H₄³⁺ as an irregular planar cluster, lowest π state: a lower bound from the local energy, built term by term

An electron moves around these fixed nuclei, with positions (x, y, z) in bohr:
  1: charge 1 at (−0.9, 1.2, 0)
  2: charge 1 at (0.4, −1.1, 0)
  3: charge 1 at (2.2, 0.3, 0)
  4: charge 1 at (−1.7, −0.4, 0)
E is the lowest level that is odd in z. In atomic units, without the constant repulsion between the nuclei, H = −∇²/2 + V, where V is the sum over the nuclei of −(charge)/(distance from the nucleus). The lowest such state is χ = z times a positive function, as it has no nodes beyond those that its symmetry forces. Since ∇²χ = 0, ∇²(χf) = χΔf, where Δf = ∇²f + 2∇χ·∇f/χ.
A variational calculation with many Gaussians gives E ≈ −1.0982 (computed). The task is to prove a lower bound without a basis set.

Terms that are alike share a coefficient, and are written as sums:
  Σ is over all the nuclei
  Σ_A is over nucleus 1
  Σ_B is over nucleus 2
  Σ_C is over nucleus 3
  Σ_D is over nucleus 4
  Σ_K is over the pair (1, 4), 1.8 apart
  Σ_L is over the pair (2, 4), 2.2 apart
  Σ_M is over the pair (2, 3), 2.3 apart
  Σ_N is over the pair (1, 2), 2.6 apart
  Σ_O is over the pair (1, 3), 3.2 apart
  Σ_T is over the triple (1, 2, 4)
  Σ_U is over the triple (1, 2, 3)
Inside a sum, a, b and d are the electron's distances from the first, second and third nucleus. So |∇a| = 1 and Δa = 4/a, and c = ∇a·∇b is the cosine of the angle between the directions to the two nuclei. Also r² = x² + y² + z².

The local energy of φ = χ exp(−S) is
  W = Hφ/φ = V + ΔS/2 − |∇S|²/2.
For any state ψ of this symmetry, integration by parts gives ⟨ψ|H − W|ψ⟩ = ∫|∇ψ − ψ∇φ/φ|²/2 ≥ 0, so E ≥ inf W (Barta's inequality). Here S must be finite inside the region. It may have cusps, but no kink across a surface, which would add a delta function to W. W is concave in the coefficients of S, so optimizing them is a convex problem with one constraint for each configuration, and only a few constraints are active. Adding a multiple of f to S changes W at the rate Δf/2 − ∇S·∇f. It can raise the best bound by at most its coefficient times the sum of these rates, weighted by the active constraints' Lagrange multipliers. Limits are for ε → 0⁺. Where W diverges, the constraint is that its leading coefficient is not negative, and the rates are those of that coefficient. The rates use the printed coefficients. Multipliers and optimized values are only computed. The multipliers add up to 1, apart from those where W diverges, and negligible ones are left out. “Proved” means that W ≥ the bound was verified for all configurations by interval arithmetic on boxes, with 1/r as a coordinate far away, and with each pole bounded through its coefficient. Proved bounds are rounded down, and the gaps and their percentages come from the bounds and E as printed.

Start with S = α Σ_A(a) + β Σ_B(a) + γ Σ_C(a) + δ Σ_D(a), a product of orbitals on all the nuclei. W's poles at the nuclei must not be negative, so α ≥ 1/2, β ≥ 1/2, γ ≥ 1/2 and δ ≥ 1/2. But far away all the ∇a are parallel, so |∇S|² tends to at least 4, and the best bound is only −2. S needs each cusp only near its own nucleus.

Each new term comes from a scan of simple ones, with additive constants sized from the variational calculation. Every candidate in turn is added, with all the coefficients roughly optimized, and one is picked by how close its bound comes to the computed E, with a penalty for a long formula. The other candidates shown are sampled afterwards, favouring those that gain, but leaving out any that beat it or nearly tie. Pairs of the candidates shown are tried too, though some may be skipped. A pair is kept only if it looks clearly better than those tried that include the term picked and have no tiny coefficient. The search also tries dropping a term that it added earlier, or changing any additive constant in it. These tries are reported only when they are adopted.

Round 1. About 330 candidates are tried for a term ηf, including these:
  f = Σ_N((a − b)²), Δf = Σ_N(20 − 8a/b − 8b/a − 4c).
  f = ln(Σ(exp(−0.4a))), for which, with m for the sum, ∇m = Σ((−0.4 exp(−0.4a))∇a), Δm = Σ((0.16 − 1.6/a) exp(−0.4a)) and Δf = Δm/m − |∇m|²/m².
  f = ln(Σ_A(exp(−a)) + 2 Σ_B(exp(−a)) + Σ_C(exp(−a)) + Σ_D(exp(−a))).
  f = Σ_O(a/(2 + b)), Δf = Σ_O(4/(a(2 + b)) − 4a/(b(2 + b)²) − 2c/(2 + b)² + 2a/(2 + b)³).
With all the coefficients optimized again:
  f | best η | bound
  Σ_N((a − b)²) | −0.075 | −1.278
  ln(Σ(exp(−0.4a))) | −2.3 | −1.122
  ln(Σ_A(exp(−a)) + 2 Σ_B(exp(−a)) + Σ_C(exp(−a)) + Σ_D(exp(−a))) | −0.50 | −1.140
  Σ_O(a/(2 + b)) | −1.8 | −1.704
Keep ln(Σ(exp(−0.4a))), so that S = α Σ_A(a) + β Σ_B(a) + γ Σ_C(a) + δ Σ_D(a) + η ln(Σ(exp(−0.4a))).
With η = −2.32, δ = 0.09, γ = 0.03, β = 0.13 and α = 0.108, E ≥ −1.123 is proved, which leaves a gap of 0.025 to the computed E.
At the optimum, the active constraints are:
  (1) (−0.43, 0.42, 1.82), 2.0 from nucleus 1: multiplier 0.712
  (2) (1.26, −2.08, 0), 1.3 from nucleus 2: multiplier 0.19
  (3) (−2.6, −0.4, 0), 0.90 from nucleus 4: multiplier 0.07
  (4) (−1.2, 2.3, 0), 1.1 from nucleus 1: multiplier 0.02
  (5) (2.9, 0.4, 0), 0.71 from nucleus 3: multiplier 0.008

Round 2. About 270 candidates are tried for a term ζf, including these:
  f = Σ_T(abd/(a + b + d)³).
  f = Σ_M(ln(10 + (a − b)²)), Δf = Σ_M(8(a − b)/(a(10 + (a − b)²)) − 8(a − b)/(b(10 + (a − b)²)) + 4(1 − c)/(10 + (a − b)²) + 8(a − b)²(c − 1)/(10 + (a − b)²)²).
  f = Σ_O(ln(a² + b²)), Δf = Σ_O(20/(a² + b²) − 4a²/(a² + b²)² − 4b²/(a² + b²)² − 8abc/(a² + b²)²).
  f = x/√(5 + r²), Δf = 3r²x/((5 + r²)²√(5 + r²)) − 7x/((5 + r²)√(5 + r²)).
  f = √(10 + r²), Δf = 5/√(10 + r²) − r²/((10 + r²)√(10 + r²)).
With all the coefficients optimized again:
  f | rates at (1), (2), (3), (4), (5) | weighted sum | best ζ | bound
  Σ_T(abd/(a + b + d)³) | −0.0030, 0.0026, 0.0093, 0.0038, −0.00065 | −0.00092 | −0.59 | −1.1218
  Σ_M(ln(10 + (a − b)²)) | 0.062, 0.0020, −0.082, 0.045, −0.61 | 0.035 | 0.018 | −1.1217
  Σ_O(ln(a² + b²)) | 0.034, −0.25, −0.33, −0.15, −0.22 | −0.051 | −0.050 | −1.1207
  x/√(5 + r²) | 0.023, −0.18, 0.31, 0.088, −0.27 | 0.0035 | no gain (meaning under about 1% of what is left to gain)
  √(10 + r²) | 0.13, −0.12, −0.21, −0.19, −0.32 | 0.049 | 0.38 | −1.1062
Keep √(10 + r²), so that S = α Σ_A(a) + β Σ_B(a) + γ Σ_C(a) + δ Σ_D(a) + η ln(Σ(exp(−0.4a))) + ζ√(10 + r²).
With ζ = 0.38, η = −2.96, δ = −0.03, γ = −0.096, β = 0.001 and α = −0.025, E ≥ −1.1065 is proved, which leaves a gap of 0.0083.
At the optimum, the active constraints are:
  (1) (−1.1, 0.3, 1.3), 1.6 from nuclei 1 and 4: multiplier 0.41
  (2) (1.7, −2.6, 0), 2.0 from nucleus 2: multiplier 0.39
  (3) (0.6, 0.2, 0.7), 1.5 from nucleus 2: multiplier 0.11
  (4) (−0.5, 1.2, 3), 3.0 from nucleus 1: multiplier 0.09

Round 3. About 260 candidates are tried for a term κf, including these:
  f = Σ_K(ab/(2 + a + b)), Δf = Σ_K(4a/(b(2 + a + b)) + 4b/(a(2 + a + b)) + 2c/(2 + a + b) − 2a(3 + c)/(2 + a + b)² − 2b(3 + c)/(2 + a + b)² + 4ab(1 + c)/(2 + a + b)³).
  f = xy/(5 + r²), Δf = 8r²xy/(5 + r²)³ − 18xy/(5 + r²)².
  f = Σ_K(1/(a + b)), Δf = Σ_K(−4/(a(a + b)²) − 4/(b(a + b)²) + 4(1 + c)/(a + b)³).
  f = Σ_K(b/(5 + a)), Δf = Σ_K(4/(b(5 + a)) − 4b/(a(5 + a)²) − 2c/(5 + a)² + 2b/(5 + a)³).
  f = Σ_K((a − b)²), Δf = Σ_K(20 − 8a/b − 8b/a − 4c).
  f = Σ_C(√(10 + a²)), Δf = Σ_C(5/√(10 + a²) − a²/((10 + a²)√(10 + a²))).
With all the coefficients optimized again:
  f | rates at (1), (2), (3), (4) | weighted sum | best κ | bound
  Σ_K(ab/(2 + a + b)) | 0.21, −0.33, 0.25, −0.24 | −0.037 | −0.080 | −1.1044
  xy/(5 + r²) | 0.053, 0.21, −0.059, 0.014 | 0.098 | 0.041 | −1.1030
  Σ_K(1/(a + b)) | −0.031, 0.025, −0.015, 0.036 | −0.0014 | no gain
  Σ_K(b/(5 + a)) | 0.064, −0.035, 0.0021, −0.050 | 0.0083 | 0.13 | −1.1054
  Σ_K((a − b)²) | 1.3, −0.034, 0.16, 0.15 | 0.55 | 0.0037 | −1.1049
  Σ_C(√(10 + a²)) | 0.045, −0.090, 0.71, −0.34 | 0.031 | 0.011 | −1.1060
Keep xy/(5 + r²), so that S = α Σ_A(a) + β Σ_B(a) + γ Σ_C(a) + δ Σ_D(a) + η ln(Σ(exp(−0.4a))) + ζ√(10 + r²) + κxy/(5 + r²).
With κ = 0.04, ζ = 0.37, η = −2.84, δ = −0.01, γ = −0.073, β = 0.002 and α = −0.0147, E ≥ −1.1032 is proved, which leaves a gap of 0.0050.
At the optimum, the active constraints are:
  (1) (−1.4, 0, 1.5), 1.6 from nucleus 4: multiplier 0.33
  (2) (0, 3.3, 0), 2.3 from nucleus 1: multiplier 0.22
  (3) (0.5, 0.2, 0.6), 1.4 from nucleus 2: multiplier 0.2
  (4) (1, −2.6, 0), 1.6 from nucleus 2: multiplier 0.17
  (5) (−2.9, −1.6, 0), 1.7 from nucleus 4: multiplier 0.08

Round 4. About 260 candidates are tried for a term νf, including these:
  f = Σ_U(abd/(a + b + d)²).
  f = Σ_U(abd/(a + b + d)³).
  f = Σ_L(b/(2 + a)), Δf = Σ_L(4/(b(2 + a)) − 4b/(a(2 + a)²) − 2c/(2 + a)² + 2b/(2 + a)³).
  f = Σ_L(b/(5 + a)), Δf = Σ_L(4/(b(5 + a)) − 4b/(a(5 + a)²) − 2c/(5 + a)² + 2b/(5 + a)³).
  f = ln(Σ(1/(1 + a))), for which, with m for the sum, ∇m = Σ((−1/(1 + a)²)∇a), Δm = Σ(2/(1 + a)³ − 4/(a(1 + a)²)) and Δf = Δm/m − |∇m|²/m².
With all the coefficients optimized again:
  f | rates at (1), (2), (3), (4), (5) | weighted sum | best ν | bound
  Σ_U(abd/(a + b + d)²) | −0.0092, −0.056, 0.032, −0.020, −0.076 | −0.018 | −0.15 | −1.1018
  Σ_U(abd/(a + b + d)³) | −0.0013, −0.0014, −0.016, −0.00077, −0.00091 | −0.0041 | −0.57 | −1.1021
  Σ_L(b/(2 + a)) | 0.095, −0.037, −0.055, −0.13, 0.0021 | −0.0097 | −0.014 | −1.1029
  Σ_L(b/(5 + a)) | 0.056, −0.042, 0.0063, −0.081, −0.0035 | −0.0036 | −0.052 | −1.1029
  ln(Σ(1/(1 + a))) | 0.0073, 0.14, −0.21, 0.11, 0.14 | 0.021 | 0.065 | −1.1022
Keep Σ_U(abd/(a + b + d)²), so that S = α Σ_A(a) + β Σ_B(a) + γ Σ_C(a) + δ Σ_D(a) + η ln(Σ(exp(−0.4a))) + ζ√(10 + r²) + κxy/(5 + r²) + ν Σ_U(abd/(a + b + d)²).
With ν = −0.15, κ = 0.052, ζ = 0.37, η = −2.92, δ = −0.023, γ = −0.084, β = 0.004 and α = −0.011, E ≥ −1.1019 is proved, which leaves a gap of 0.0037.

So far, S = −0.011 Σ_A(a) + 0.004 Σ_B(a) − 0.084 Σ_C(a) − 0.023 Σ_D(a) − 2.92 ln(Σ(exp(−0.4a))) + 0.37√(10 + r²) + 0.052xy/(5 + r²) − 0.15 Σ_U(abd/(a + b + d)²)
gives E ≥ −1.1019. The gap is 0.34% of the binding energy, −E.

The search went further. Those steps are left out, as each gained little or was not proved, but they did lead to a better bound. The best one proved is E ≥ −1.1016, which leaves a gap of 0.0034, and comes from
  S = −0.0117 Σ_A(a) + 0.0036 Σ_B(a) − 0.087 Σ_C(a) − 0.027 Σ_D(a) − 2.89 ln(Σ(exp(−0.4a))) + 0.39√(10 + r²) + 0.047xy/(5 + r²) − 0.11 Σ_U(abd/(a + b + d)²) − 0.13x²/(5 + r²)².